Sturmian bounds for H₇⁶⁺ as a piece of the body-centred cubic lattice

Nuclei 1–7, each of charge 1, are fixed at (0,1,1), (1,0,0), (1,2,0), (2,1,1), (2,3,1), (3,2,0) and (3,2,2), in units of 2.5/√3. An electron in ℝ³, at distances r₁, …, r₇ from them, has H = −½Δ − 1/r₁ − … − 1/r₇ in atomic units. We enclose its ground energy E.

Bounds are rounded outwards (lower ones down, upper ones up), and the ratios Mv/v up for E's lower bound and down for its upper one. Gaps and percentages of −E come from the printed bounds.

The point group is C₁, and no two sites are equivalent. The table gives the distances Rᵢⱼ, the potential of the other charges Zⱼ, and ⟨H⟩ (rounded up) in each nucleus's own 1s orbital. Distances, overlaps and matrices are shown rounded, but used unrounded.
site | to 1 | to 2 | to 3 | to 4 | to 5 | to 6 | to 7 | Σ Zⱼ/Rᵢⱼ | 1s energy
1 | 0 | 2.5 | 2.5 | 2.89 | 4.08 | 4.79 | 4.79 | 1.81 | −2.28
2 | 2.5 | 0 | 2.89 | 2.5 | 4.79 | 4.08 | 5 | 1.80 | −2.27
3 | 2.5 | 2.89 | 0 | 2.5 | 2.5 | 2.89 | 4.08 | 2.14 | −2.60
4 | 2.89 | 2.5 | 2.5 | 0 | 2.89 | 2.5 | 2.5 | 2.29 | −2.74
5 | 4.08 | 4.79 | 2.5 | 2.89 | 0 | 2.5 | 2.5 | 2.00 | −2.46
6 | 4.79 | 4.08 | 2.89 | 2.5 | 2.5 | 0 | 2.89 | 1.95 | −2.41
7 | 4.79 | 5 | 4.08 | 2.5 | 2.5 | 2.89 | 0 | 1.80 | −2.27
Site 4 gives E ≤ −2.74, and merging all 7 units of charge gives E ≥ −24.5.

In the inner product of −½Δ + k²/2, k/rᵢ = Σₙ Pᵢₙ/n, where Pᵢₙ projects on the n² Sturmians of shell n about site i (hydrogen orbitals, all with exponent k). So H ≥ −k²/2 exactly when K = Σ ZᵢPᵢₙ/n is at most k (Birman–Schwinger). Past shell N, replacing 1/n by 1/(N+1) raises K and gives a lower bound on E, while replacing it by 0 gives an upper bound. As Σₙ Pᵢₙ = 1, either leaves a finite matrix.

For N = 1, K ≤ 3.5 + ½Σ ZᵢPᵢ₁, and that sum's nonzero eigenvalues are those of Mᵢⱼ = S(Rᵢⱼ)Zⱼ, with the overlap S(R) = (1+kR)e^(−kR). For a positive v, the top one lies between the least and greatest (Mv)ᵢ/vᵢ (Collatz–Wielandt). At k = 4.1, S(2.5) = 0.00040 and the rest are under 0.0005. With v = 1 the greatest ratio is 1.002. So K ≤ 3.5 + 1.002/2 ≤ 4.1, and E ≥ −8.405.
For the upper bound, K ≥ Σ ZᵢPᵢ₁. At k = 1.45, S(2.5) = 0.123, S(2.89) = 0.079, S(4.08) = 0.019, S(4.79) = 0.0077 and S(5) = 0.0059. Here are M and a v:
M | 1 | 2 | 3 | 4 | 5 | 6 | 7 | v | Mv/v
1 | 1 | 0.123 | 0.123 | 0.079 | 0.019 | 0.008 | 0.008 | 5 | 1.461
2 | 0.123 | 1 | 0.079 | 0.123 | 0.008 | 0.019 | 0.006 | 5 | 1.468
3 | 0.123 | 0.079 | 1 | 0.123 | 0.123 | 0.079 | 0.019 | 7 | 1.471
4 | 0.079 | 0.123 | 0.123 | 1 | 0.079 | 0.123 | 0.123 | 8 | 1.462
5 | 0.019 | 0.008 | 0.123 | 0.079 | 1 | 0.123 | 0.123 | 6 | 1.496
6 | 0.008 | 0.019 | 0.079 | 0.123 | 0.123 | 1 | 0.079 | 6 | 1.467
7 | 0.008 | 0.006 | 0.019 | 0.123 | 0.123 | 0.079 | 1 | 5 | 1.479
So K reaches 1.461 ≥ 1.45, and E ≤ −1.05125.

More shells, with k tuned, give these bounds in interval arithmetic.
N | functions | tail 7/(N+1) | lower | upper | gap/(−E) | time
1 | 7 | 7/2 | −8.01 | −1.06 | 235% | 30 ms
2 | 35 | 7/3 | −4.54 | −1.62 | 99% | 30 ms
3 | 98 | 7/4 | −3.36 | −2.19 | 40% | 30 ms
4 | 210 | 7/5 | −3.08 | −2.61 | 16% | 70 ms
6 | 637 | 1 | −2.985 | −2.926 | 2.0% | 0.3 s
8 | 1428 | 7/9 | −2.973 | −2.952 | 0.71% | 1.8 s
9 | 1995 | 7/10 | −2.971 | −2.955 | 0.54% | 3.4 s
From N = 6 to 9 the gap falls like N^−3.2. The upper bound passes site 4's −2.74 by N = 6. An uncertified Ritz calculation in 337 Gaussians gives −2.965.

A cut only misprices the weight beyond it. Here, uncertified, are the N = 9 trial state's weights ⟨Pᵢₙ⟩ in percent, the Gaussians' ⟨1/rᵢ⟩ = −∂E/∂Zᵢ, and the same derivative of the N = 2 lower bound.
site | n=1 | 2 | 3 | 4 | 5 | 6 | n>6 | ⟨1/rᵢ⟩ | at N=2
1 | 1.7 | 6.2 | 17.6 | 29.6 | 26.4 | 12.2 | 6.3 | 0.371 | 1.12
2 | 1.7 | 6.4 | 18.4 | 30.3 | 25.8 | 11.2 | 6.2 | 0.375 | 1.13
3 | 12.9 | 22.8 | 30.0 | 23.5 | 7.8 | 1.0 | 2.0 | 0.602 | 1.36
4 | 26.1 | 31.6 | 25.5 | 12.7 | 2.4 | 0.5 | 1.2 | 0.776 | 1.50
5 | 6.1 | 14.7 | 27.1 | 29.6 | 15.6 | 3.8 | 3.1 | 0.485 | 1.29
6 | 5.3 | 14.3 | 28.6 | 31.3 | 14.7 | 3.0 | 2.8 | 0.479 | 1.24
7 | 2.0 | 7.3 | 19.9 | 31.0 | 24.3 | 9.6 | 5.9 | 0.387 | 1.17
So ⟨−½Δ⟩ ≈ −2.965 + 0.371 + 0.375 + 0.602 + 0.776 + 0.485 + 0.479 + 0.387 ≈ 0.51. Cutting only some sites from 6 shells to 2 drops the lower bound from −2.985 to −3.154 for {1} (5.7% of −E), −3.151 for {2} (5.6%), −3.144 for {7} (5.4%), −3.101 for {5} (3.9%), −3.097 for {6} (3.8%), −3.062 for {3} (2.6%) and −3.029 for {4} (1.5%).

Taking one nucleus away, with the others fixed, releases its repulsion less the rise in E:
removed | N | new E | repulsion lost | net energy released
1 | 7 | [−2.642, −2.615] | [1.809, 1.810] | [1.453, 1.497]
2 | 7 | [−2.640, −2.613] | [1.800, 1.801] | [1.442, 1.486]
3 | 7 | [−2.502, −2.470] | [2.137, 2.138] | [1.636, 1.685]
4 | 7 | [−2.410, −2.373] | [2.292, 2.293] | [1.694, 1.748]
5 | 7 | [−2.570, −2.542] | [2.000, 2.001] | [1.571, 1.616]
6 | 7 | [−2.568, −2.538] | [1.946, 1.947] | [1.513, 1.560]
7 | 12 | [−2.6229, −2.6177] | [1.800, 1.801] | [1.446, 1.469]
Losing nucleus 4 provably releases most among these.